A two-dimensional donor in a disc with a harmonic potential: local-energy bounds

In effective atomic units, H = −½∇² − 2/r + 8r² acts in the 2D continuum region r < 1, with ψ = 0 at r = 1. States go as e^(imφ). Bound E, the lowest level with m = −1, from both sides. Levels are counted within that sector.

Bounds, including intermediate ones, are rounded outwards (lower ones down, upper ones up). Gaps and shortfalls come from the printed numbers.

The term 8r² is at least 0. Removing the wall at r = 1 lowers every level, to the Coulomb level n = 1 + 1/2 = 3/2, so E ≥ −2²/(2·1.5²) ≥ −0.8889. A share 0.35 of the kinetic energy holds −2/r above its level n = 3/2, −(8/9)/0.35. The other 0.65 sees the empty cavity, whose lowest level exceeds 7.34, so E ≥ 0.65·7.34 − (8/9)/0.35 ≥ 2.231. The tangent 2/r ≤ (3/8)/r² + 8/3 turns the empty cavity's Bessel order 1 into 1/2. That function's first positive zero exceeds 3.141, so E ≥ 3.141²/2 − 8/3 ≥ 2.266.

Put r = x and write the radial function as r f(x). On 0 < x < 1,
  Hf = [−x f″ − 3f′ − (4 − 16x³)f]/(2x).
The boundary condition is f(1) = 0. If f > 0 inside, E lies between the extremes of the local energy e = Hf/f (Barta). For e to stay finite, f needs f′(0) = −(4/3)f(0) (the cusp) and f″(1) = −3f′(1).

For f = a₀ + a₁x + a₂x² + a₃x³ that means 4a₀ + 3a₁ = 0, a₀ + a₁ + a₂ + a₃ = 0 and 3a₁ + 8a₂ + 15a₃ = 0, so f = 21 − 28x + 3x² + 4x³ = (1 − x)(21 − 7x − 4x²). Then e = (44 + 8x + 168x² − 56x³ − 32x⁴)/(21 − 7x − 4x²), which is least at x = 0 and greatest at x = 1, so 44/21 ≤ E ≤ 13.2.

Degree 4 allows:
  f = (1 − x)(6 − 2x − 5x² + 3x³) = 6 − 8x − 3x² + 8x³ − 3x⁴,
  f′ = −8 − 6x + 24x² − 12x³,
  f″ = −6 + 48x − 36x²,
  2x·Hf = 56x − 108x² + 136x³ − 116x⁴ − 48x⁵ + 128x⁶ − 48x⁷,
  e = (28 − 26x + 42x² − 16x³ − 40x⁴ + 24x⁵)/(6 − 2x − 5x² + 3x³).
Expand both polynomials in x^j(1 − x)^(5 − j):
j | numerator | denominator | ratio
0 | 28 | 6 | 4.67
1 | 114 | 28 | 4.07
2 | 218 | 47 | 4.64
3 | 234 | 36 | 6.50
4 | 90 | 13 | 6.92
5 | 12 | 2 | 6.00
The denominators are positive, so f has no other zero and e is a weighted mean of the ratios. Rows 1 and 4, rounded outwards, prove 4.07 ≤ E ≤ 6.93. Subdivision sharpens that to 4.46 ≤ E ≤ 6.40, with e least near x = 0.15.

Degree 9 does better:
  f = (1 − x)(117 − 39x − 116x² + 16x³ + 98x⁴ + 7x⁵ − 101x⁶ + 65x⁷ − 13x⁸) = 117 − 156x − 77x² + 132x³ + 82x⁴ − 91x⁵ − 108x⁶ + 166x⁷ − 78x⁸ + 13x⁹,
  f′ = −156 − 154x + 396x² + 328x³ − 455x⁴ − 648x⁵ + 1162x⁶ − 624x⁷ + 117x⁸,
  f″ = −154 + 792x + 984x² − 1820x³ − 3240x⁴ + 6972x⁵ − 4368x⁶ + 936x⁷,
  2x·Hf = 1240x − 1672x² − 624x³ + 361x⁴ + 4316x⁵ − 7914x⁶ + 6888x⁷ − 2431x⁸ − 1780x⁹ + 2656x¹⁰ − 1248x¹¹ + 208x¹²,
  e = (1240 − 432x − 1056x² − 695x³ + 3621x⁴ − 4293x⁵ + 2595x⁶ + 164x⁷ − 1616x⁸ + 1040x⁹ − 208x¹⁰)/(234 − 78x − 232x² + 32x³ + 196x⁴ + 14x⁵ − 202x⁶ + 130x⁷ − 26x⁸).
Expand both polynomials in x^j(1 − x)^(10 − j):
j | numerator | denominator | ratio
0 | 1240 | 234 | 5.2991
1 | 11968 | 2262 | 5.2909
2 | 50856 | 9596 | 5.2997
3 | 124105 | 23448 | 5.2928
4 | 193300 | 36512 | 5.2941
5 | 201750 | 38010 | 5.3078
6 | 143168 | 27000 | 5.3025
7 | 69085 | 13038 | 5.2987
8 | 21916 | 4130 | 5.3065
9 | 4140 | 782 | 5.2941
10 | 360 | 68 | 5.2941
Rows 1 and 5, rounded outwards, prove 5.2908 ≤ E ≤ 5.3079. Subdivision sharpens that to 5.2941 ≤ E ≤ 5.3016, with e least at x = 1.

The next level in the sector is Δ ≈ 16.7 higher. Polynomials fitted to flatten e about a numerical solution's energy, checked exactly, give:
degree | lower | upper | gap/Δ | seconds
5 | 5.01 | 5.73 | 0.043 | 0.009
7 | 5.282 | 5.316 | 0.0020 | 0.01
9 | 5.29876 | 5.29923 | 2.8e-5 | 0.01
11 | 5.298987 | 5.299001 | 8.4e-7 | 0.02

At E ≈ 5.299 the eigenfunction's series begins 1 − 1.33x − 0.658x² + 1.12x³ + 0.771x⁴ − 1.04x⁵, and f/117 begins 1 − 1.33x − 0.658x² + 1.13x³ + 0.701x⁴ − 0.778x⁵. The printed f of degree 9 has ⟨r⟩ ≈ 0.4880, against 0.4880 for the eigenfunction (both uncertified). Its bounds are 4.5e-4 Δ apart, while its mean energy is only 1.3e-8 Δ above E (from unrounded values). The comparison bounds fall short of the best upper bound by 0.37 Δ (free atom), 0.18 Δ (shared kinetic energy) and 0.18 Δ (inverse-square tangent).

Local-energy bounds on the same level with ∂ψ/∂r = −σψ at r = 1:
σ | lower | upper
0 | 2.838 | 2.839
1 | 3.410 | 3.411
10 | 4.738 | 4.739
∞ (ψ = 0) | 5.298 | 5.299